The curvature of the energy in N for the Bose–Hubbard model on a triangle

The bonds ⟨ij⟩ are 1–2, 1–3, 2–3. N bosons have H = −Σ t(bᵢ†bⱼ + bⱼ†bᵢ) + Σ U nᵢ(nᵢ − 1)/2. With E(N) the lowest eigenvalue, is G = E(N + 1) + E(N − 1) − 2E(N) positive?
  (a) N = 3; t = 1; U = 8
  (b) N = 3; t = 3; U = 8
  (c) N = 3; t = 1; U = −1

Bounds are rounded outwards (lower ones down, upper ones up). Percentages come from the rounded numbers as printed.

(a) Take N = 2. Use the symmetric wavefunction ψ of the N positions, labelled by the sites' occupations. A hop from a site with n bosons then carries a factor n. No off-diagonal element is positive, so by Perron–Frobenius some ground state is nonnegative and has every symmetry. Up to the site permutations (1 2 3) and (1 2), the amplitudes (with their weights) are ψ₁ on 200 (3), ψ₂ on 110 (6). The weight w counts the configurations that share an amplitude, times N!/Π nᵢ!. H is symmetric for the squared norm Σ wψ², and ⟨H⟩ = Σ wψ(Hψ)/Σ wψ². On the amplitudes, H acts as
  (Hψ)₁ = 8ψ₁ − 4ψ₂
  (Hψ)₂ = −2ψ₁ − 2ψ₂
For any positive ψ, the lowest level is a weighted average of the entry-by-entry ratios Hψ/ψ, as the overlap of ψ with that nonnegative ground state shows. So the least ratio is a lower bound (Barta), while ⟨H⟩ is an upper bound. ψ = (3, 8) gives Hψ = (−8, −22), with ratios of about −2.67, −2.75. The least gives E(2) ≥ −11/4 = −2.75, and ⟨H⟩ = (−72 − 1056)/(27 + 384) = −376/137 ≤ −2.7445.

Take N = 3. The amplitudes (with their weights) are ψ₁ on 300 (3), ψ₂ on 210 (18), ψ₃ on 111 (6). Now
  (Hψ)₁ = 24ψ₁ − 6ψ₂
  (Hψ)₂ = −ψ₁ + 5ψ₂ − 2ψ₃
  (Hψ)₃ = −6ψ₂
ψ = (3, 11, 36) gives Hψ = (6, −20, −66), with ratios of about 2, −1.82, −1.83. The least gives E(3) ≥ −11/6 ≥ −1.8334, and ⟨H⟩ = (54 − 3960 − 14256)/(27 + 2178 + 7776) = −2018/1109 ≤ −1.8196.

Take N = 4. The amplitudes (with their weights) are ψ₁ on 400 (3), ψ₂ on 310 (24), ψ₃ on 220 (18), ψ₄ on 211 (36). Now
  (Hψ)₁ = 48ψ₁ − 8ψ₂
  (Hψ)₂ = −ψ₁ + 23ψ₂ − 3ψ₃ − 3ψ₄
  (Hψ)₃ = −4ψ₂ + 16ψ₃ − 4ψ₄
  (Hψ)₄ = −2ψ₂ − 2ψ₃ + 4ψ₄
ψ = (1, 4, 7, 19) gives Hψ = (16, 13, 20, 54), with ratios of about 16, 3.25, 2.86, 2.84. The least gives E(4) ≥ 54/19 ≥ 2.8421, and ⟨H⟩ = (48 + 1248 + 2520 + 36936)/(3 + 384 + 882 + 12996) = 4528/1585 ≤ 2.8568.

Hence G ≥ 2.8421 − 2.75 − 2·(−1.8196) = 3.7313 and G ≤ 2.8568 − 2.7445 − 2·(−1.8334) = 3.7791, a range of 1.3% of the uncertified numerical value 3.754. So G > 0, and at any chemical potential μ strictly between 0.9304 and 4.6617, E − μN is lower at N = 3 than at 2 or 4.

(b) Take N = 2. Up to the site permutations (1 2 3) and (1 2), the amplitudes (with their weights) are ψ₁ on 200 (3), ψ₂ on 110 (6). Now
  (Hψ)₁ = 8ψ₁ − 12ψ₂
  (Hψ)₂ = −6ψ₁ − 6ψ₂
ψ = (2, 3) gives Hψ = (−20, −30), and the ratios are all equal, so E(2) = −10.

Take N = 3. The amplitudes (with their weights) are ψ₁ on 300 (3), ψ₂ on 210 (18), ψ₃ on 111 (6). Now
  (Hψ)₁ = 24ψ₁ − 18ψ₂
  (Hψ)₂ = −3ψ₁ − ψ₂ − 6ψ₃
  (Hψ)₃ = −18ψ₂
ψ = (9, 17, 26) gives Hψ = (−90, −200, −306), with ratios of about −10, −11.76, −11.77. The least gives E(3) ≥ −153/13 ≥ −11.7693, and ⟨H⟩ = (−2430 − 61200 − 47736)/(243 + 5202 + 4056) ≤ −11.7215.

Take N = 4. The amplitudes (with their weights) are ψ₁ on 400 (3), ψ₂ on 310 (24), ψ₃ on 220 (18), ψ₄ on 211 (36). Now
  (Hψ)₁ = 48ψ₁ − 24ψ₂
  (Hψ)₂ = −3ψ₁ + 21ψ₂ − 9ψ₃ − 9ψ₄
  (Hψ)₃ = −12ψ₂ + 16ψ₃ − 12ψ₄
  (Hψ)₄ = −6ψ₂ − 6ψ₃ − 4ψ₄
ψ = (2, 3, 4, 6) gives Hψ = (24, −33, −44, −66), with ratios 12, −11, −11, −11. The least gives E(4) ≥ −11, and ⟨H⟩ = (144 − 2376 − 3168 − 14256)/(12 + 216 + 288 + 1296) = −1638/151 ≤ −10.8476.

Hence G ≥ −11 − 10 − 2·(−11.7215) = 2.443 and G ≤ −10.8476 − 10 − 2·(−11.7693) = 2.691, a range of 9.8% of the numerical value 2.539. So G > 0, and at any chemical potential μ strictly between −1.7215 and 0.7215, E − μN is lower at N = 3 than at 2 or 4.

(c) Take N = 2. Up to the site permutations (1 2 3) and (1 2), the amplitudes (with their weights) are ψ₁ on 200 (3), ψ₂ on 110 (6). Now
  (Hψ)₁ = −ψ₁ − 4ψ₂
  (Hψ)₂ = −2ψ₁ − 2ψ₂
ψ = (19, 16) gives Hψ = (−83, −70), with ratios of about −4.37, −4.375. The least gives E(2) ≥ −35/8 = −4.375, and ⟨H⟩ = (−4731 − 6720)/(1083 + 1536) = −3817/873 ≤ −4.3722.

Take N = 3. The amplitudes (with their weights) are ψ₁ on 300 (3), ψ₂ on 210 (18), ψ₃ on 111 (6). Now
  (Hψ)₁ = −3ψ₁ − 6ψ₂
  (Hψ)₂ = −ψ₁ − 4ψ₂ − 2ψ₃
  (Hψ)₃ = −6ψ₂
ψ = (29, 20, 17) gives Hψ = (−207, −143, −120), with ratios of about −7.14, −7.15, −7.06. The least gives E(3) ≥ −7.15, and ⟨H⟩ = (−18009 − 51480 − 12240)/(2523 + 7200 + 1734) = −9081/1273 ≤ −7.1335.

Take N = 4. The amplitudes (with their weights) are ψ₁ on 400 (3), ψ₂ on 310 (24), ψ₃ on 220 (18), ψ₄ on 211 (36). Now
  (Hψ)₁ = −6ψ₁ − 8ψ₂
  (Hψ)₂ = −ψ₁ − 4ψ₂ − 3ψ₃ − 3ψ₄
  (Hψ)₃ = −4ψ₂ − 2ψ₃ − 4ψ₄
  (Hψ)₄ = −2ψ₂ − 2ψ₃ − 5ψ₄
ψ = (30, 16, 13, 11) gives Hψ = (−308, −166, −134, −113), with ratios of about −10.27, −10.375, −10.31, −10.27. The least gives E(4) ≥ −83/8 = −10.375, and ⟨H⟩ = (−27720 − 63744 − 31356 − 44748)/(2700 + 6144 + 3042 + 4356) ≤ −10.3169.

Hence G ≥ −10.375 − 4.375 − 2·(−7.1335) = −0.483 and G ≤ −10.3169 − 4.3722 − 2·(−7.15) = −0.3891, a range of 22% of the numerical value −0.422. So G < 0, and N = 3 minimizes E − μN at no chemical potential μ.